Temple's bound as a function of the coupling for a quadratic-plus-quartic potential in four dimensions

(a) A particle in four dimensions has H = −∇² + V with V = 4r² + gP and P = 2r⁴ − r² (ħ²/2m = 1). E₀ is its lowest energy with angular momentum ℓ = 1. Enclose E₀ by explicit functions of a small g ≥ 0.
(b) As in (a), with P = r⁴ − r².

Bounds are rounded outwards (lower ones down, upper ones up). Percentage gaps come from the rounded numbers as printed.

(a) Writing ψ = rYf(r), with Y a spherical harmonic, makes f a radial function in 6 dimensions, with ∇²f = f″ + 5f′/r and weight r⁵.

At g = 0, φ = e^(−r²) has energy 12 and the next level is 20. As
  P + 1/8 = 2r⁴ − r² + 1/8 = 2(r² − 1/4)² ≥ 0
the next level stays at or above 20 − g/8. Averaging over the normalized φ², ⟨rⁿ⁺²⟩/⟨rⁿ⟩ = (n + 6)/4, so ⟨r²⟩ = 3/2, ⟨r⁴⟩ = 3, ⟨r⁶⟩ = 15/2, ⟨r⁸⟩ = 45/2, ⟨r¹⁰⟩ = 315/4, ⟨r¹²⟩ = 315, ⟨r¹⁴⟩ = 2835/2 and ⟨r¹⁶⟩ = 14175/2. Then
  ⟨P⟩ = ⟨2r⁴ − r²⟩ = 6 − 3/2 = 9/2
  ⟨P²⟩ = ⟨4r⁸ − 4r⁶ + r⁴⟩ = 90 − 30 + 3 = 63
so for g < 64/37, Temple's inequality puts E₀ between η = 12 + 9g/2 and η − (171/4)g²/(8 − 37g/8).

The state f = (1 + gh)φ with h = −r⁴/8 − 3r²/8 + 15/16 has ⟨h⟩ = 0 and cancels the first order, leaving (H − η)f = g²Rφ with R = (P − 9/2)h = −r⁸/4 − 5r⁶/8 + 45r⁴/16 + 3r²/4 − 135/32. Here
  ⟨h²⟩ = ⟨r⁸/64 + 3r⁶/32 − 3r⁴/32 − 45r²/64 + 225/256⟩ = 45/128 + 45/64 − 9/32 − 135/128 + 225/256 = 153/256
  ⟨R⟩ = ⟨−r⁸/4 − 5r⁶/8 + 45r⁴/16 + 3r²/4 − 135/32⟩ = −45/8 − 75/16 + 135/16 + 9/8 − 135/32 = −159/32
  ⟨hR⟩ = ⟨r¹²/32 + 11r¹⁰/64 − 45r⁸/128 − 111r⁶/64 + 369r⁴/128 + 585r²/256 − 2025/512⟩ = 315/32 + 3465/256 − 2025/256 − 1665/128 + 1107/128 + 1755/512 − 2025/512 = 2709/256
  ⟨R²⟩ = ⟨r¹⁶/16 + 5r¹⁴/16 − 65r¹²/64 − 249r¹⁰/64 + 2325r⁸/256 + 1215r⁶/128 − 5931r⁴/256 − 405r²/64 + 18225/1024⟩ = 14175/32 + 14175/32 − 20475/64 − 78435/256 + 104625/512 + 18225/256 − 17793/256 − 1215/128 + 18225/1024 = 485343/1024
So the squared norm is N = 1 + 153g²/256, and the form of H − η is q = 2709g³/256 − 159g²/32. With Δ = 8 − 37g/8, Temple's inequality reads (Δq − g⁴⟨R²⟩)/(ΔN − q) ≤ E₀ − η ≤ q/N while ΔN > q, that is
  (−159g²/4 + 27555g³/256 − 1070919g⁴/2048)/(8 − 37g/8 + 39g²/4 − 27333g³/2048) ≤ E₀ − η ≤ (2709g³/256 − 159g²/32)/(1 + 153g²/256)
Both sides start with the second-order term −159g²/32.

The earlier formula gives the better lower bound at g = 1/4. At three couplings, the best bounds on E₀ and their gap as a share of the second-order term are
g | lower | upper | numerical (uncertified) | size of that term | gap
1/18 | 12.23594 | 12.23651 | 12.23623 | 0.0153 | 3.7%
1/7 | 12.5474 | 12.5732 | 12.5636 | 0.101 | 26%
1/4 | 12.734 | 12.986 | 12.914 | 0.311 | 81%

(b) At g = 0, φ = e^(−r²) has energy 12 and the next level is 20. As
  P + 1/4 = r⁴ − r² + 1/4 = (r² − 1/2)² ≥ 0
the next level stays at or above 20 − g/4. Averaging over the normalized φ², ⟨rⁿ⁺²⟩/⟨rⁿ⟩ = (n + 6)/4, so ⟨r²⟩ = 3/2, ⟨r⁴⟩ = 3, ⟨r⁶⟩ = 15/2, ⟨r⁸⟩ = 45/2, ⟨r¹⁰⟩ = 315/4, ⟨r¹²⟩ = 315, ⟨r¹⁴⟩ = 2835/2 and ⟨r¹⁶⟩ = 14175/2. Then
  ⟨P⟩ = ⟨r⁴ − r²⟩ = 3 − 3/2 = 3/2
  ⟨P²⟩ = ⟨r⁸ − 2r⁶ + r⁴⟩ = 45/2 − 15 + 3 = 21/2
so for g < 32/7, Temple's inequality puts E₀ between η = 12 + 3g/2 and η − (33/4)g²/(8 − 7g/4).

The state f = (1 + gh)φ with h = −r⁴/16 − r²/8 + 3/8 has ⟨h⟩ = 0 and cancels the first order, leaving (H − η)f = g²Rφ with R = (P − 3/2)h = −r⁸/16 − r⁶/16 + 19r⁴/32 − 3r²/16 − 9/16. Here
  ⟨h²⟩ = ⟨r⁸/256 + r⁶/64 − r⁴/32 − 3r²/32 + 9/64⟩ = 45/512 + 15/128 − 3/32 − 9/64 + 9/64 = 57/512
  ⟨R⟩ = ⟨−r⁸/16 − r⁶/16 + 19r⁴/32 − 3r²/16 − 9/16⟩ = −45/32 − 15/32 + 57/32 − 9/32 − 9/16 = −15/16
  ⟨hR⟩ = ⟨r¹²/256 + 3r¹⁰/256 − 27r⁸/512 − 11r⁶/128 + 9r⁴/32 − 27/128⟩ = 315/256 + 945/1024 − 1215/1024 − 165/256 + 27/32 − 27/128 = 489/512
  ⟨R²⟩ = ⟨r¹⁶/256 + r¹⁴/128 − 9r¹²/128 − 13r¹⁰/256 + 457r⁸/1024 − 39r⁶/256 − 81r⁴/128 + 27r²/128 + 81/256⟩ = 14175/512 + 2835/256 − 2835/128 − 4095/1024 + 20565/2048 − 585/512 − 243/128 + 81/256 + 81/256 = 41463/2048
So the squared norm is N = 1 + 57g²/512, and the form of H − η is q = 489g³/512 − 15g²/16. With Δ = 8 − 7g/4, Temple's inequality reads (Δq − g⁴⟨R²⟩)/(ΔN − q) ≤ E₀ − η ≤ q/N while ΔN > q, that is
  (−15g²/2 + 297g³/32 − 22443g⁴/1024)/(8 − 7g/4 + 117g²/64 − 2355g³/2048) ≤ E₀ − η ≤ (489g³/512 − 15g²/16)/(1 + 57g²/512)
Both sides start with the second-order term −15g²/16.

At three couplings, the last bounds on E₀ and their gap as a share of the second-order term are
g | lower | upper | numerical (uncertified) | size of that term | gap
1/8 | 12.17412 | 12.17474 | 12.17445 | 0.0146 | 4.2%
1/3 | 12.399 | 12.433 | 12.421 | 0.104 | 33%
1/2 | 12.469 | 12.639 | 12.589 | 0.234 | 73%